Squares of spin sums for a Heisenberg magnet on a strip of five triangles

Site i has spin sᵢ and spin vector Sᵢ (ħ = 1). Enclose the lowest eigenvalue E₀ of
  (a) H = 4S₁·S₂ + 4S₁·S₃ + 3S₂·S₃ + S₂·S₄ + 4S₃·S₄ + S₃·S₅ + 4S₄·S₅ + S₄·S₆ + 3S₅·S₆ + 4S₅·S₇ + 4S₆·S₇, with all spins 2
  (b) H = S₁·S₂ + S₁·S₃ + 2S₂·S₃ + S₂·S₄ + S₃·S₄ + S₃·S₅ + S₄·S₅ + S₄·S₆ + 2S₅·S₆ + S₅·S₇ + 2S₆·S₇, with spin 2 on sites 1, 2, 3, 5, 6 and 7; 5/2 on site 4

Bounds are rounded outwards (lower ones down, upper ones up). Percentages come from the rounded numbers as printed, and those for product states are rounded up.

(a) Each Sᵢ² is a number, so any diagonal may be added to the matrix of couplings. The diagonal (7, 3, 5, 9, 5, 3, 7) makes it positive semidefinite:
  2H + 7S₁² + 3S₂² + 5S₃² + 9S₄² + 5S₅² + 3S₆² + 7S₇² = (1/7)(7S₁ + 4S₂ + 4S₃)² + (1/35)(5S₂ + 5S₃ + 7S₄)² + (1/2)(2S₃ + 3S₄ + S₅)² + (1/7)(4S₅ + 4S₆ + 7S₇)² + (1/35)(7S₄ + 5S₅ + 5S₆)² + (3/2)(S₄ + S₅)² + (1/5)S₄².
So E₀ ≥ −[7·6 + 3·6 + 5·6 + 9·6 + 5·6 + 3·6 + 7·6]/2 = −117. Not every square can vanish:
  (7S₁ + 4S₂ + 4S₃)² ≥ 38. With A = S₁ and B = S₂ + S₃ it equals 28(A + B)² + 21A² − 12B², which is least when A + B, A and B have the spins 1, 2 and 3.
  (5S₂ + 5S₃ + 7S₄)² ≥ 24. With A = S₂ + S₃ and B = S₄ it equals 35(A + B)² − 10A² + 14B², which is least when the spins are 0, 2 and 2.
  (4S₅ + 4S₆ + 7S₇)² ≥ 38. With A = S₅ + S₆ and B = S₇ it equals 28(A + B)² − 12A² + 21B², which is least when the spins are 1, 3 and 2.
  (7S₄ + 5S₅ + 5S₆)² ≥ 24. With A = S₄ and B = S₅ + S₆ it equals 35(A + B)² + 14A² − 10B², which is least when the spins are 0, 2 and 2.
  S₄² ≥ 6, as its spin is at least 2.
This adds [(1/7)·38 + (1/35)·24 + (1/7)·38 + (1/35)·24 + (1/5)·6]/2, and E₀ ≥ −772/7 ≥ −110.2858.

For an upper bound, take coherent spins in a plane, with sites 1 to 7 at 0°, 180°, 180°, 0°, 180°, 180°, 0°. Each bond gives its coupling times sᵢsⱼ times a cosine. Leaving out any zeros, ⟨H⟩ = 16·(−1) + 16·(−1) + 12 + 4·(−1) + 16·(−1) + 4 + 16·(−1) + 4·(−1) + 12 + 16·(−1) + 16·(−1) = −76. For classical vectors of lengths sᵢ the same identity gives H ≥ −78, so no product state is more than 2.7% deeper.

To do better, take the state with
  S₁ + S₄ (spin 4) and S₃ coupled to spin 2 down, with scalar product −10 and ⟨S₁ᶻ⟩ = ⟨S₄ᶻ⟩ = −5/3, ⟨S₃ᶻ⟩ = 4/3
  S₅ + S₆ (spin 4) and S₇ coupled to spin 2 up, with scalar product −10 and ⟨S₅ᶻ⟩ = ⟨S₆ᶻ⟩ = 5/3, ⟨S₇ᶻ⟩ = −4/3
  S₂ᶻ = 2
In a group of sites at its largest spin p, Sᵢ acts as sᵢ/p times the group's spin, and an inner bond gives sᵢsⱼ. The moments follow from a rule: if spins p and q are coupled to total spin S with Sᶻ = S, the first has the mean z component [S(S+1) + p(p+1) − q(q+1)]/(2S + 2). A bond between separate factors of the state gives ⟨Sᵢᶻ⟩⟨Sⱼᶻ⟩. This gives ⟨H⟩ = 4·(−5/3)·2 + 4·(−5) + 3·2·(4/3) + 2·(−5/3) + 4·(−5) + (4/3)·(5/3) + 4·(−5/3)·(5/3) + (−5/3)·(5/3) + 3·4 + 4·(−5) + 4·(−5) = −265/3 ≤ −88.3333.

Hence −110.2858 ≤ E₀ ≤ −88.3333, a gap of 25% of the trial energy's depth below the spectrum's mean (at 0).

(b) The diagonal (1, 5/2, 5/2, 3/2, 5/2, 7/2, 2) makes the couplings positive semidefinite:
  2H + S₁² + (5/2)S₂² + (5/2)S₃² + (3/2)S₄² + (5/2)S₅² + (7/2)S₆² + 2S₇² = (S₁ + S₂ + S₃)² + (1/2)(S₅ + 2S₆ + 2S₇)² + (1/6)(3S₂ + 2S₃ + 2S₄)² + (1/6)(2S₄ + 2S₅ + 3S₆)² + (1/6)(2S₃ + S₄ + 2S₅)² + (1/6)(S₃ + 2S₅)².
So E₀ ≥ −[6 + (5/2)·6 + (5/2)·6 + (3/2)·(35/4) + (5/2)·6 + (7/2)·6 + 2·6]/2 = −777/16 = −48.5625. Also
  (S₅ + 2S₆ + 2S₇)² ≥ 2. With A = S₅ and B = S₆ + S₇ it equals 2(A + B)² − A² + 2B², which is least when the spins are 1, 2 and 1.
  (3S₂ + 2S₃ + 2S₄)² ≥ 5. With A = S₂ and B = S₃ + S₄ it equals 6(A + B)² + 3A² − 2B², which is least when the spins are 1/2, 2 and 5/2.
  (2S₄ + 2S₅ + 3S₆)² ≥ 5. With A = S₄ + S₅ and B = S₆ it equals 6(A + B)² − 2A² + 3B², which is least when the spins are 1/2, 5/2 and 2.
  (2S₃ + S₄ + 2S₅)² ≥ 11/4. With A = S₃ + S₅ and B = S₄ it equals 2(A + B)² + 2A² − B², which is least when the spins are 3/2, 1 and 5/2.
  (S₃ + 2S₅)² ≥ 6. With A = S₃ and B = S₅ it equals 2(A + B)² − A² + 2B², which is least when the spins are 0, 2 and 2.
This adds [(1/2)·2 + (1/6)·5 + (1/6)·5 + (1/6)·(11/4) + (1/6)·6]/2, and E₀ ≥ −93/2 = −46.5.

For an upper bound, take coherent spins in a plane, with sites 1 to 7 at 0°, 120°, 240°, 330°, 90°, 210°, 0°. Then ⟨H⟩ = 4·(−1/2) + 4·(−1/2) + 8·(−1/2) + 5·(−√3/2) + 4·(−√3/2) + 5·(−1/2) + 5·(−1/2) + 8·(−1/2) + 8·(−√3/2) = −17 − 17√3/2 ≤ −31.7224. For classical vectors the same identity gives H ≥ −523/16, so no product state is more than 3.1% deeper.

To do better, take the state with
  S₂ + S₅ (spin 4) and S₃ + S₄ (spin 9/2) coupled to spin 1/2 up, with scalar product −22 and ⟨S₂ᶻ⟩ = ⟨S₅ᶻ⟩ = −2/3, ⟨S₃ᶻ⟩ = 22/27, ⟨S₄ᶻ⟩ = 55/54
  the singlet S₆·S₇ = −6
  S₁ᶻ = −2
This gives ⟨H⟩ = (−2)·(−2/3) + (−2)·(22/27) + 2·(−44/9) − 55/9 + 5 − 44/9 − 55/9 + 2·(−6) = −923/27 ≤ −34.1851.

Hence −46.5 ≤ E₀ ≤ −34.1851, a gap of 36% of the trial energy's depth below the spectrum's mean (at 0).